Delsarte–Yudin and Cohn–Woo three-point bounds for 47 particles on the sphere S⁵ with the softened repulsion 1/(r² + 0.4)²

N = 47 classical particles lie on the unit sphere in ℝ⁶, and r is the chord between two. The energy E sums 1/(r² + 0.4)² over all 1081 pairs, and E₀ is its minimum.

Bounds are rounded outwards (lower ones down, upper ones up). The percentages that pairs and triples leave or close come from the printed bounds.

With t = x·y = 1 − r²/2, a pair has f(t) = 1/(2.4 − 2t)². The zonal polynomials of S⁵ are P₁ = t, P₂ = (6t² − 1)/5, P₃ = (8t³ − 3t)/5, P₄ = (80t⁴ − 48t² + 3)/35, P₅ = (24t⁵ − 20t³ + 3t)/7, P₆ = (112t⁶ − 120t⁴ + 30t² − 1)/21, … By the addition theorem, each structure factor S_k = 1 + (2/47) Σ_pairs P_k(t) is a sum of squares. For h = Σ c_k P_k,
E = 1104.5 c₀ − 23.5 h(1) + Σ_pairs (f − h) + 23.5 Σ_(k≥1) c_k S_k,
so E₀ ≥ 1104.5 c₀ − 23.5 h(1) if h ≤ f and c₁, c₂, … ≥ 0.

Where should h touch f? The uniform moments are ⟨t^j⟩ = 0, 1/6, 0, 1/16, 0, 1/32, … If S₁ to S_m vanished, a particle's 46 partners would have Σ t^j = 47⟨t^j⟩ − 1 = −1, 41/6, −1, 31/16, −1, 15/32, … up to j = m. Rule m, the Gauss or Radau quadrature for these sums, puts w partners at each root t of a polynomial. As f's derivatives are nonnegative, its Hermite interpolant there is an h ≤ f. Each has c_k ≥ 0, and proves E₀ ≥ 23.5 Σ w f. The last column is the rule's own 1 + Σ w P_(m+1)(t), which no real configuration can make negative. All entries are calculated from the unrounded t and w.
m | polynomial | t (w) | f(t) | lower bound | S_(m+1)
1 | 46t + 1 | −0.022 (46) | 0.1675 | 181.0 | −8.2
2 | (t + 1)(54t − 7) | −1 (6.16), 0.130 (39.84) | 0.05165, 0.2182 | 211.7 | −8.1
3 | 48t² + 6t − 7 | −0.449 (20.58), 0.324 (25.42) | 0.09189, 0.3261 | 239.27 | −1.9
4 | (t + 1)(56t² − 2t − 7) | −1 (1.23), −0.336 (23.19), 0.372 (21.58) | 0.05165, 0.1059, 0.3645 | 244.09 | −0.60
5 | 32t³ + 24t² − 6t − 3 | −0.840 (2.67), −0.292 (22.72), 0.382 (20.61) | 0.06005, 0.1123, 0.3738 | 244.78 | 2.9
At m = 6, the rule has a root outside (−1, 1). Rule 5 has S₇ = 2.0, S₈ = −0.53, S₉ = 0.73, S₁₀ = 1.4, S₁₁ = 1.2. Imposing S_k ≥ 0 up to k = 20 gives 244.816.

For an explicit h of degree 5, round the nodes to −0.8, −0.8, −0.3, −0.3, 0.4, 0.4 (doubled where h is tangent). Calculated unrounded and shown to 5 decimals, f's divided differences are
order 0: 0.0625, 0.0625, 0.11111, 0.11111, 0.39063, 0.39063
order 1: 0.0625, 0.09722, 0.14815, 0.39931, 0.97656
order 2: 0.06944, 0.10185, 0.3588, 0.82465
order 3: 0.06481, 0.21412, 0.66551
order 4: 0.12442, 0.37616
order 5: 0.20978
h = 0.0625 + 0.0625(t + 0.8) + 0.06944(t + 0.8)² + 0.06481(t + 0.8)²(t + 0.3) + 0.12442(t + 0.8)²(t + 0.3)² + 0.20978(t + 0.8)²(t + 0.3)²(t − 0.4)
= 0.17172 + 0.27968t + 0.37182t² + 0.50846t³ + 0.50203t⁴ + 0.20978t⁵
= 0.26507 + 0.50968 P₁ + 0.56086 P₂ + 0.42705 P₃ + 0.21964 P₄ + 0.06119 P₅.
Here f − h = (t + 0.8)²(t + 0.3)²(t − 0.4)² f⁽⁶⁾(ξ)/720 ≥ 0, h(1) = 2.0435 and E₀ ≥ 244.7.

Could real particles follow rule 5? Call its shells A, B, C. The polynomials ℓ_a = Σ ℓ_ak P_k that are 1 on shell a and 0 on the others are 0.0822 − 0.1348 P₁ + 1.2427 P₂, 0.418 − 1.2391 P₁ − 2.2538 P₂, 0.4998 + 1.3738 P₁ + 1.0112 P₂. Sums of their products would be uniform averages, so a pair in shell c, at t, would carry 47 Σ ℓ_ak ℓ_bk P_k(t)/n_k − ℓ_a(1)δ_bc − ℓ_b(1)δ_ac triangles with the other sides a and b, where n_k = 1, 6, 20 counts harmonics. The table uses the unrounded t and ℓ, and takes each triangle on one of its sides.
ab on c | Gram determinant | count
AA on A | −2.306 | 0.167
AB on A | −0.91 | −0.671
AC on A | −0.019 | 2.176
BB on A | −0.02 | 5.834
BC on A | 0.25 | 17.558
CC on A | −0.244 | 0.874
BB on B | 0.695 | 9.684
BC on B | 0.749 | 11.35
CC on B | 0.537 | 7.192
CC on C | 0.673 | 11.565
The count is negative for AB on A. The count is positive, although a negative determinant forbids the triangle, for AA on A, AC on A, BB on A and CC on A.

For three distinct particles x, y, z let u = x·y, v = x·z, p = y·z − uv and q = (1 − u²)(1 − v²). The zonal polynomials of the azimuths about x become Q₀ = 1, Q₁ = p, Q₂ = (5p² − q)/4, Q₃ = (7p³ − 3pq)/4, Q₄ = (21p⁴ − 14p²q + q²)/8, Q₅ = (33p⁵ − 30p³q + 5pq²)/8, … Averaged over triples, M_k[i, j] = 45⟨u^i v^j Q_k⟩ + ⟨u^(i+j) (1 − u²)^k⟩ is positive semidefinite, by the same addition theorem, and the Gram determinant requires q ≥ p². A semidefinite program adds this up to total degree D, and interval arithmetic verifies its bound.
D | moments | nearest shells t (w) with w > 0.06, uncertified | lower bound | seconds
10 | 66 | −1 (0.5), −0.9 (0.9), −0.47 (9.3), −0.21 (15.3), 0.39 (20) | 245.017 | 0.8
12 | 101 | …, −0.93 (0.8), −0.47 (9.2), −0.22 (14.7), 0.15 (1.9), 0.39 (19) | 245.164 | 3.7
14 | 146 | …, −0.51 (4.2), −0.35 (12.3), −0.12 (8.3), 0.28 (3.1), 0.4 (16.9) | 245.222 | 12
16 | 203 | …, −0.4 (16.2), −0.2 (3), −0.02 (6.7), 0.37 (8.8), 0.42 (10.1) | 245.302 | 39

The best of 1000 numerical descents has, numerically, 9 kinds of site, with t from −0.997 to 0.511. Its verified energy gives 245.302 ≤ E₀ ≤ 245.809. Random positions average 311.35, so the correlation energy (the amount that the upper bound saves) is 65.54. Pairs alone leave 1.5% of the correlation energy. Triples close 20.2% of that at D = 10, 35.0% at D = 12, 40.9% at D = 14 and 48.9% at D = 16, leaving 0.77%.

At D = 12 the gain over pairs (uncertified) falls to 84% without M₀, 39% without M₁, 51% without M₂ and 75% without M₃. It stays above 95% without any one of q ≥ p², M₄ and M₅. These tests don't cover the other constraints. At D = 16, S₁ to S₉ are 0, 0.00033, 0, 0.00068, 0.037, 3.5, 0.34, 1.2, 0.087 in the relaxed optimum (where 0 means under 10⁻⁴) and 1.9×10⁻⁷, 7.9×10⁻⁵, 0.0034, 0.018, 0.092, 3.5, 0.25, 1.1, 0.14 in the trial. On the trial, the certificate's slack comes from penalized triangles (39%), M₃ (18%), M₂ (16%), M₄ (14%), M₀ (6%), M₁ (6%) and smaller terms (1%).